Density-matrix conditions for a complete bipartite graph of 2 and 4 sites in the extended Hubbard model

The six sites have one orbital each, and the eight bonds are 2–3, 1–3, 1–4, 1–5, 1–6, 2–4, 2–5 and 2–6. The Hamiltonian is H = −t Σ hᵢⱼ + U Σ nᵢ↑nᵢ↓ + V Σ (nᵢ − 1)(nⱼ − 1), where hᵢⱼ = Σσ (c†ᵢσ cⱼσ + h.c.) hops along a bond. Here t = 1, U = 6 and V = 3 on the bonds, so energies are in units of t.

We bound E₀, the lowest energy of this finite lattice model with six electrons and any spin, by minimizing ⟨H⟩ under conditions that every two-electron density matrix obeys. The dual solutions are verified in interval arithmetic.

Bounds are rounded outwards (lower ones down, upper ones up, after a tiny safety margin that can shift even round values). Gaps, gains and their percentages come from the printed numbers, and those marked ≤ are rounded up.

The one-electron levels are ±2.828 and 0 (four times), so six free electrons leave an open shell, with four in the four orbitals at 0. The best determinant found, with Sᶻ = 1, gives E₀ ≤ −3.305 and a Lanczos vector of spin 1 over 400 determinants gives E₀ ≤ −3.556, a correlation energy of 0.251.

Averaged over spin rotations and the 48 permutations of the sites that preserve H, the one- and two-electron density matrices have 40 distinct entries, which fix ⟨H⟩ and are tied by ⟨Σnᵢ⟩ = 6 and ⟨c†c(Σnᵢ − 6)⟩ = 0. Condition D asks for ⟨A†A⟩ ≥ 0 for every combination A of products cc, which gives blocks of 21 singlet and 15 triplet pairs. Alone, it lets all 15 electron pairs take the ground state of two electrons with the one-body terms divided by 5, after the products of charges are expanded. That energy is at least −4.8798 for a singlet and −4.8749 for a triplet, so E₀ ≥ 24 + 15×(−4.8798) = −49.1970. This puts 3.14 electrons in one orbital.

Q does the same for c†c†, and G for c†c less a constant, with 36 charge and 36 spin operators. T1 and T2 ask for ⟨A†A + AA†⟩ ≥ 0 with A made of ccc or of c†cc, in which three-electron terms cancel; T2 has 216 spin-½ and 90 spin-3/2 operators. Symmetry splits the blocks further.

conditions | largest block | seconds | E₀ ≥ | gap/correlation energy
DQ | 7 | 0.07 | −24.001 | 8145%
DG | 8 | 0.08 | −5.462 | 759%
DQG | 8 | 0.07 | −5.412 | 739%
DQG + T1 | 12 | 0.09 | −4.119 | 224%
DQG + T2 terms within a bond | 8 | 0.09 | −5.412 | 739%
DQG + T2 terms on any two sites | 20 | 0.1 | −5.219 | 663%
DQG + T1 + T2 | 38 | 0.4 | −4.038 | 192%

The optima found violate the missing conditions by these lowest eigenvalues, for A with a unit vector of coefficients over distinct products of spin orbitals.

optimum | Q (singlet, triplet) | G (charge, spin) | T1 (spin ½, 3/2) | T2 (spin ½, 3/2)
D | −2.0, −2.0 | −6.0, −6.3 | −2.0, −2.0 | −6.3, −6.3
DQ | imposed | −2.0, −0.99 | −0.50, −0.25 | −2.0, −0.99
DG | −0.15, ≥ 0 | imposed | −0.18, −0.010 | −0.21, −0.068
DQG | imposed | imposed | −0.16, −0.0088 | −0.14, −0.053
DQG + T1 | imposed | imposed | imposed | −0.022, −0.036

A most violated T2 operator at the DQG optimum has 11%, 77% and 12% of its weight on one, two and three sites. Of the 1.374 that T1 and T2 gain together, T1 alone brings 94% and T2 within bonds 0%. Taking one block out of DQG lowers its unrounded bound by 7.351 for G's charge block, 2.717 for G's spin block, 0.050 for D's singlets and 0.050 for Q's singlets, and by under 0.001 for D's triplets or Q's triplets. Some of the uncertified optimal moments compare with the symmetry-averaged trial state's as follows.

moment | DQ | DQG | all five | trial state
⟨n₁⟩ | 1.000 | 1.000 | 0.999 | 1.000
⟨n₁↑n₁↓⟩ | 0.000 | 0.401 | 0.212 | 0.100
⟨n₃↑n₃↓⟩ | 0.000 | 0.118 | 0.096 | 0.054
⟨h₁₃⟩ | 0.000 | 0.522 | 0.605 | 0.617
⟨S₁·S₃⟩ | 0.000 | −0.067 | −0.154 | −0.284
natural occupation 2 | 1.000 | 1.000 | 1.000 | 1.000
natural occupation 3 | 1.000 | 1.000 | 1.000 | 1.000
natural occupation 4 | 1.000 | 1.000 | 1.000 | 1.000
natural occupation 5 | 1.000 | 1.000 | 0.999 | 1.000

As the electron number N varies, the first three rungs give these lower bounds.

N | best determinant | trial spin | E₀ ≤ | DQ | DG | DQG | last gap/correlation energy
2 | −0.92032 | 0 | −1.03069 | −1.03071 | −1.03070 | −1.03070 | ≤0.01%
3 | −7.954 | 1/2 | −8.019 | −8.089 | −8.864 | −8.060 | 63%
4 | −13.6391 | 0 | −13.6459 | −13.796 | −13.6486 | −13.6480 | 31%
5 | −8.124 | 1/2 | −8.179 | −19.179 | −8.374 | −8.358 | 325%
6 | −3.305 | 1 | −3.556 | −24.001 | −5.462 | −5.412 | 739%
7 | −2.124 | 1/2 | −2.179 | −13.179 | −4.083 | −2.358 | 325%
8 | −1.6391 | 0 | −1.6459 | −1.796 | −1.6518 | −1.6480 | 31%